Order of two Bloch levels at Y in an orthorhombic lattice with space group Pban

A particle in the infinite continuum has H = −∇² + V, with

V = 1.5 C₁ + 2.5 C₂ + 2 C₃
C₁ = cos z
C₂ = sin x sin y cos z
C₃ = sin 2x cos y sin z

The coordinates are the phases bᵢ·r of the cell's reciprocal basis, so ∇² = ∂x² + 1.5∂y² + 2∂z², with energies in units of ħ²b₁²/2m. Reciprocal vectors G = (h, j, l) have integer entries, and |G|² = h² + 1.5j² + 2l².

At Bloch vector k = (0, 1/2, 0), sector A is odd under (x, y, z) → (x + π, −y, z) and (−x + π, y, −z). Sector B is even under (−x, −y, −z) and (x + π, −y, z). Bound their lowest levels, E_A and E_B, and Δ = E_B − E_A.

Bounds are rounded outwards (lower ones down, upper ones up), and each term in a sum's upper bound is rounded up. Percentages and bounds on Δ come from the printed numbers.

Term by term V ≥ −(1.5×1 + 2.5×1 + 2×1) = −6, and subdividing the cell proves V ≥ v = −4.01.

Sector A has symmetrized waves of kinetic energy 1.375, 2.375, 3.375, …, of which 13 are needed.

function | kinetic energy t | mean square
f₁ = cos x cos(y/2) | 1.375 | 1/4
f₂ = cos(x + z) cos(y/2) | 3.375 | 1/4
f₃ = cos(x − z) cos(y/2) | 3.375 | 1/4
f₄ = sin(2x + z) sin(y/2) | 6.375 | 1/4
f₅ = sin(2x − z) sin(y/2) | 6.375 | 1/4
f₆ = cos(x + z) cos(3y/2) | 6.375 | 1/4
f₇ = cos(x − z) cos(3y/2) | 6.375 | 1/4
f₈ = sin(2x + z) sin(3y/2) | 9.375 | 1/4
f₉ = sin(2x − z) sin(3y/2) | 9.375 | 1/4
f₁₀ = cos(3x + z) cos(y/2) | 11.375 | 1/4
f₁₁ = cos(3x − z) cos(y/2) | 11.375 | 1/4
f₁₂ = cos(3x + z) cos(3y/2) | 14.375 | 1/4
f₁₃ = cos(3x − z) cos(3y/2) | 14.375 | 1/4

C₁f₁ = (1/2) f₂ + (1/2) f₃
C₂f₁ = (1/8) f₄ + (1/8) f₅ + (1/8) f₈ + (1/8) f₉
C₃f₁ = −(1/8) f₂ + (1/8) f₃ − (1/8) f₆ + (1/8) f₇ − (1/8) f₁₀ + (1/8) f₁₁ − (1/8) f₁₂ + (1/8) f₁₃
Vf₁ = 0.5 f₂ + f₃ + 0.3125 f₄ + 0.3125 f₅ − 0.25 f₆ + 0.25 f₇ + 0.3125 f₈ + 0.3125 f₉ − 0.25 f₁₀ + 0.25 f₁₁ − 0.25 f₁₂ + 0.25 f₁₃

So f₁ has energy θ = 1.375, and squared couplings (after normalization) w₂ = 0.5² = 0.25, w₃ = 1² = 1, w₄ = 0.3125² = 25/256, w₅ = 0.3125² = 25/256, w₆ = 0.25² = 0.0625, w₇ = 0.25² = 0.0625, w₈ = 0.3125² = 25/256, w₉ = 0.3125² = 25/256, w₁₀ = 0.25² = 0.0625, w₁₁ = 0.25² = 0.0625, w₁₂ = 0.25² = 0.0625 and w₁₃ = 0.25² = 0.0625. W = V − v is nonnegative with mean 4.01 in f₁, so Cauchy–Schwarz gives W ≥ |Wf₁⟩⟨Wf₁|/⟨f₁, Wf₁⟩ (Aronszajn). This rank-one term lifts the lowest level of −∇² + v from −2.635 to at least E, for any E between that and the next level, −1.635, at which Σ w/(t + v − E) ≤ 4.01²/(E + 2.635) − 4.01. At E = −1.64 the left side is 1.25/1.005 + 0.3203125/4.005 + 0.1953125/7.005 + 0.125/9.005 + 0.125/12.005 ≤ 1.244 + 0.080 + 0.028 + 0.014 + 0.011 = 1.377 and the right is at least 12.15, so E_A ≥ −1.64. V averages 0 in f₃, so f₁ + u f₃ has energy (1.375 + 2 u + 3.375 u²)/(1 + u²), and u = −0.41 gives E_A ≤ 0.97.

Sector B starts at t = 0.375, 1.375, 2.375, …, of which ten are needed.

function | t | mean square
g₁ = cos(y/2) | 0.375 | 1/2
g₂ = cos(y/2) cos z | 2.375 | 1/4
g₃ = sin(x + z) sin(y/2) | 3.375 | 1/4
g₄ = sin(x − z) sin(y/2) | 3.375 | 1/4
g₅ = cos(2x + z) cos(y/2) | 6.375 | 1/4
g₆ = cos(2x − z) cos(y/2) | 6.375 | 1/4
g₇ = sin(x + z) sin(3y/2) | 6.375 | 1/4
g₈ = sin(x − z) sin(3y/2) | 6.375 | 1/4
g₉ = cos(2x + z) cos(3y/2) | 9.375 | 1/4
g₁₀ = cos(2x − z) cos(3y/2) | 9.375 | 1/4

C₁g₁ = g₂
C₂g₁ = (1/4) g₃ + (1/4) g₄ + (1/4) g₇ + (1/4) g₈
C₃g₁ = −(1/4) g₅ + (1/4) g₆ − (1/4) g₉ + (1/4) g₁₀
Vg₁ = 1.5 g₂ + 0.625 g₃ + 0.625 g₄ − 0.5 g₅ + 0.5 g₆ + 0.625 g₇ + 0.625 g₈ − 0.5 g₉ + 0.5 g₁₀

Here θ = 0.375, and w₂ = 1.5²/2 = 1.125, w₃ = 0.625²/2 = 0.1953125, w₄ = 0.625²/2 = 0.1953125, w₅ = 0.5²/2 = 0.125, w₆ = 0.5²/2 = 0.125, w₇ = 0.625²/2 = 0.1953125, w₈ = 0.625²/2 = 0.1953125, w₉ = 0.5²/2 = 0.125 and w₁₀ = 0.5²/2 = 0.125. Now W has mean 4.01, and E = −2.64 lies between −3.635 and −2.635. The sum is 1.125/1.005 + 0.390625/2.005 + 0.640625/5.005 + 0.25/8.005 ≤ 1.120 + 0.195 + 0.128 + 0.032 = 1.475, against 4.01²/0.995 − 4.01 ≥ 12.15, so E_B ≥ −2.64. V averages 0 in g₂, so g₁ + u g₂ has energy (0.375 + 1.5 u + 1.1875 u²)/(1 + 0.5 u²), and u = −0.61 gives E_B ≤ −0.08.

So far −3.61 ≤ Δ ≤ 1.56, which leaves the order open. Now let P project on a sector's n functions of least kinetic energy, listed above or not. Ritz's upper bound ignores the rest. Schur's lower bound keeps the couplings to them, but lowers V to −4.01 among them. Aronszajn's lowers W = V + 4.01 ≥ 0 to WP(PWP)⁻¹PW, and also bounds the second level, which Temple's inequality needs.

sector | n | Ritz (upper) | Schur | Aronszajn | Temple | (upper − best lower)/splitting | time
A | 1 | 1.38 | −1.64 | −1.64 | no bound | 246% | 4 ms
A | 4 | 0.88 | 0.14 | 0.25 | no bound | 51% | 4 ms
A | 11 | 0.81 | 0.69 | 0.70 | 0.17 | 9.0% | 5 ms
A | 30 | 0.751 | 0.734 | 0.734 | 0.620 | 1.4% | 8 ms
A | 68 | 0.73886 | 0.73864 | 0.73864 | 0.73501 | 0.018% | 18 ms
A | 152 | 0.7386752 | 0.7386725 | 0.7386726 | 0.7385992 | 0.00021% | 58 ms
B | 1 | 0.38 | −2.64 | −2.64 | no bound | 246% | 5 ms
B | 3 | −0.12 | −1.50 | −1.18 | no bound | 86% | 5 ms
B | 8 | −0.32 | −0.66 | −0.60 | −2.07 | 23% | 6 ms
B | 21 | −0.471 | −0.497 | −0.495 | −0.675 | 2.0% | 9 ms
B | 51 | −0.4883 | −0.4896 | −0.4896 | −0.5075 | 0.11% | 16 ms
B | 120 | −0.4893493 | −0.4893584 | −0.4893583 | −0.4896025 | 0.00073% | 39 ms

Hence −1.2280335 ≤ Δ ≤ −1.2280219, and B is lower. Among all the levels at this k (uncertified), E_A is shared by bands 5 and 6 and E_B is shared by bands 1 and 2.

First-order perturbation theory gives Δ = −1. Second order gives 1.375 − 1.25/2 − 0.3203125/5 − 0.1953125/8 − 0.125/10 − 0.125/13 ≈ 0.639 for A, which is provably too low, by about 8.1% of |Δ|. For B it gives 0.375 − 1.125/2 − 0.390625/3 − 0.640625/6 − 0.25/9 ≈ −0.452, which is provably too high, by about 3.0% of |Δ|.

Against E_A ≈ 0.7387, at n = 11 the Ritz value, 0.8073, is 0.0686 too high and the Schur bound, 0.6962, is 0.0425 too low. The omitted part of the state has mean kinetic energy 10 and mean potential −1.0 (uncertified), where the bound assumes −4.01. Giving every omitted function the least of their kinetic energies, 7.375, makes the Schur bound 0.5753, which multiplies its error by 3.8. Using the floor −6 instead makes the Schur bound 0.5938, which multiplies its error by 3.4.